The best shape of cluster for the Hubbard model on the cross-linked ladder at n = 1

Spin-½ electrons move on an infinite one-dimensional lattice with sites A and B in each cell. Each cell's bonds, with the far end's cell offset in brackets, are of three types:
  α (legs): A–A(1), B–B(1), with t = 1
  β (rungs): A–B, with t = 2
  γ (diagonals): A–B(1), B–A(1), with t = −0.3
Each site has five bonds.

  H = −Σ_bonds t T_ij + Σ_sites U d_i,

with T_ij = Σ_σ (c†_iσ c_jσ + h.c.), n_i = n_i↑ + n_i↓ and d_i = n_i↑ n_i↓. Here U = 5. There is n = 1 electron per site, and e is the ground-state energy per site.

Which of these clusters of five sites gives the highest lower bound on e? Sites are named by position, so B1 is site B of cell 1.
  (a) A0 B0 A1 B2 A3
  (b) A0 B0 A1 B2 B3
  (c) A0 B0 A1 A2 A3
  (d) A0 A1 B1 B2 A3
  (e) A0 A1 B1 A2 B3
  (f) A0 A1 B1 A2 A3
  (g) A0 A1 B1 B2 B3
  (h) A0 B0 A1 A2 B2
  (i) A0 B0 A1 B1 A2

Bounds are rounded outwards (lower ones down, upper ones up), and a tiny safety margin can shift even round values. Gaps come from the printed numbers.

Averaging a ground state over the lattice's symmetries keeps its energy and gives equivalent terms equal means. All sites are equivalent. So if a cluster operator h has the same total coefficient, for each type of term, as one cell of H − μ Σ n_i, then 2e − 2μ = ⟨h⟩, which is at least the lowest level λ of h over all sectors of particle number and Sᶻ. Each bound has its own best μ, and a cluster's means refer to a mixture of the lowest states of h with the right density. A cell has two α bonds, one β bond and two γ bonds, so with the sites numbered as listed, equal weights are:
cluster | bonds | shape | weight of a bond (α, β, γ) | of a site
(a) | α 13, β 12, γ 23 34 45 | triangle, two dangling sites | 2, 1, 2/3 | 2/5
(b) | α 13 45, β 12, γ 23 34 | triangle, two dangling sites | 1, 1, 1 | 2/5
(c) | α 13 34 45, β 12, γ 23 | triangle, two dangling sites | 2/3, 1, 2 | 2/5
(d) | α 12 34, β 23, γ 13 24 45 | two triangles, one dangling site | 1, 1, 2/3 | 2/5
(e) | α 12 24, β 23, γ 13 34 45 | two triangles, one dangling site | 1, 1, 2/3 | 2/5
(f) | α 12 24 45, β 23, γ 13 34 | two triangles, one dangling site | 2/3, 1, 1 | 2/5
(g) | α 12 34 45, β 23, γ 13 24 | two triangles, one dangling site | 2/3, 1, 1 | 2/5
(h) | α 13 34, β 12 45, γ 23 35 | two triangles | 1, 1/2, 1 | 2/5
(i) | α 13 24 35, β 12 34, γ 14 23 45 | five triangles | 2/3, 1/2, 2/3 | 2/5

Upper bounds come from trial states. Uncorrelated sites, filled at random so as to minimize just the on-site terms, have energy 0. A Hartree–Fock state in a doubled cell (local spins up to 0.34, hardly any net spin) gives e ≤ −0.9871. Matrix-product states of bond dimension 16, 40 and 100 give e ≤ −1.1546, −1.1567 and −1.1568. A gap is the distance from a lower bound to −1.1568, relative to the energy 1.1568 gained over the uncorrelated sites.

Each bound is at its best μ. N lists the particle numbers in one optimal mixture, with uncertified probabilities.
cluster | equal weights | optimized weights | gap | N | seconds
(a) | −2.3167 | −1.8403 | 59% | 3 (0.153), 5 (0.694), 7 (0.153) | 0.5
(b) | −2.3767 | −1.8403 | 59% | 3 (0.011), 4 (0.072), 5 (0.853), 6 (0.034), 7 (0.030) | 0.5
(c) | −2.1800 | −1.7966 | 55% | 4 (0.075), 5 (0.850), 6 (0.075) | 0.4
(d) | −2.0605 | −1.7875 | 55% | 4 (0.166), 5 (0.668), 6 (0.166) | 0.3
(e) | −1.9367 | −1.5062 | 30% | 3 (0.02), 4 (0.12), 5 (0.71), 6 (0.14), 7 (0.01) | 0.6
(f) | −2.0608 | −1.5062 | 30% | 4 (0.114), 5 (0.772), 6 (0.114) | 0.5
(g) | −2.0646 | −1.7034 | 47% | 4 (0.07), 5 (0.86), 6 (0.07) | 0.3
(h) | −1.7885 | −1.7439 | 51% | 5 | 0.2
(i) | −1.4249 | −1.2436 | 7.5% | 4 (0.083), 5 (0.834), 6 (0.083) | 0.4

Cluster (i) is best either way. Here a cluster with more bonds always gives the better optimized bound. Reweighting helps (f) most, by 0.5546.

The weights of (b), at μ = 1.32, round to
  h = −2 T_13 − 2 T_12 + 0.6 T_23 + 9.36 d_1 + 0.32 d_2 + 0.32 d_3 − 3.5 n_1 + 0.43 n_2 + 0.43 n_3.
With 0, 1, 2, … electrons the lowest levels are about 0.00, −4.86, −6.23, −6.321, −6.321, −6.321, −6.321, −6.321, −6.25, −2.50, 4.72. The proved minimum gives e ≥ [−6.3206 + 1.32 × 2]/2 = −1.8403.

The weights of (f), at μ = 1.53, round to
  h = −T_12 − T_24 − 2 T_23 + 0.3 T_13 + 0.3 T_34 + 0.01 d_1 + 7.45 d_2 + 2.53 d_3 + 0.01 d_4 − 2.73 n_2 − 0.32 n_3 − 0.01 n_4.
The levels are about 0.00, −4.13, −5.78, −6.069, −6.075, −6.075, −6.075, −6.075, −6.067, −2.29, 3.88. The proved minimum gives e ≥ [−6.0752 + 1.53 × 2]/2 = −1.5076. A separate certificate, not shown, has less rounded coefficients, and its own minimum over all particle numbers gives −1.5062.

For (i), at μ = 1.86, h is the sum over rows of the coefficient times the average of the operators.
operators | equal share | mean at equal shares (uncertified) | optimized coefficient, rounded
T_ij on α bonds, total −2:
  T_13 | 1/3 | 0.27 | −0.89
  T_24 | 1/3 | 0.37 | −0.82
  T_35 | 1/3 | 1.09 | −0.29
T_ij on β bonds, total −2:
  T_12 | 1/2 | 1.61 | −0.77
  T_34 | 1/2 | 1.31 | −1.23
T_ij on γ bonds, total 0.6:
  T_14 | 1/3 | 0.004 | 0.26
  T_23 | 1/3 | −0.06 | 0.29
  T_45 | 1/3 | −0.04 | 0.05
d_i, total 10:
  d_1 | 1/5 | 0.13 | 0.76
  d_2 | 1/5 | 0.15 | 2.42
  d_3 | 1/5 | 0.17 | 4.85
  d_4 | 1/5 | 0.11 | 2
  d_5 | 1/5 | 0.06 | −0.03
n_i, total −3.72:
  n_1 | 1/5 | 1.00 | −0.08
  n_2 | 1/5 | 1.01 | −0.94
  n_3 | 1/5 | 1.04 | −2.08
  n_4 | 1/5 | 0.99 | −0.64
  n_5 | 1/5 | 0.96 | 0.02
The levels are about 0.00, −3.00, −5.02, −5.85, −6.203, −6.207, −6.209, −5.67, −4.70, −1.50, 2.56. The proved minimum gives e ≥ [−6.2091 + 1.86 × 2]/2 ≥ −1.2446. A separate certificate with less rounded coefficients gives −1.2436. Equal weights let ⟨T_35⟩ exceed ⟨T_13⟩ by 0.82, and the optimum brings both to about 0.51.

The gap 0.0868 of (i) splits among the terms of H by the difference of their uncertified means:
term | coefficient per site | mean in the bound | in the best trial state | part of the gap
T_ij on α bonds | −1 | 0.50866 | 0.14971 | 0.359
T_ij on β bonds | −1 | 1.28130 | 1.55047 | −0.269
T_ij on γ bonds | 0.3 | −0.00802 | −0.01411 | −0.002
d_i | 5 | 0.10976 | 0.10951 | −0.001

Two shapes can share H, each adding its own λ. Pairing (i) with (a), (b), (c), (d), (e), (f), (g) or (h) gains nothing at this precision.

Result: −1.2436 ≤ e ≤ −1.1568, a gap of 7.5%. The lower bound comes from the separate certificate for cluster (i). The best mean-field energy found, −0.9871, is too high by 0.1697 to 0.2565.

With U set to zero, the optimized bounds become (a) −2.8285, (b) −2.8285, (c) −2.8096, (d) −2.8285, (e) −2.4860, (f) −2.4860, (g) −2.7321, (h) −2.7450 and (i) −2.0001, so the lead is unchanged.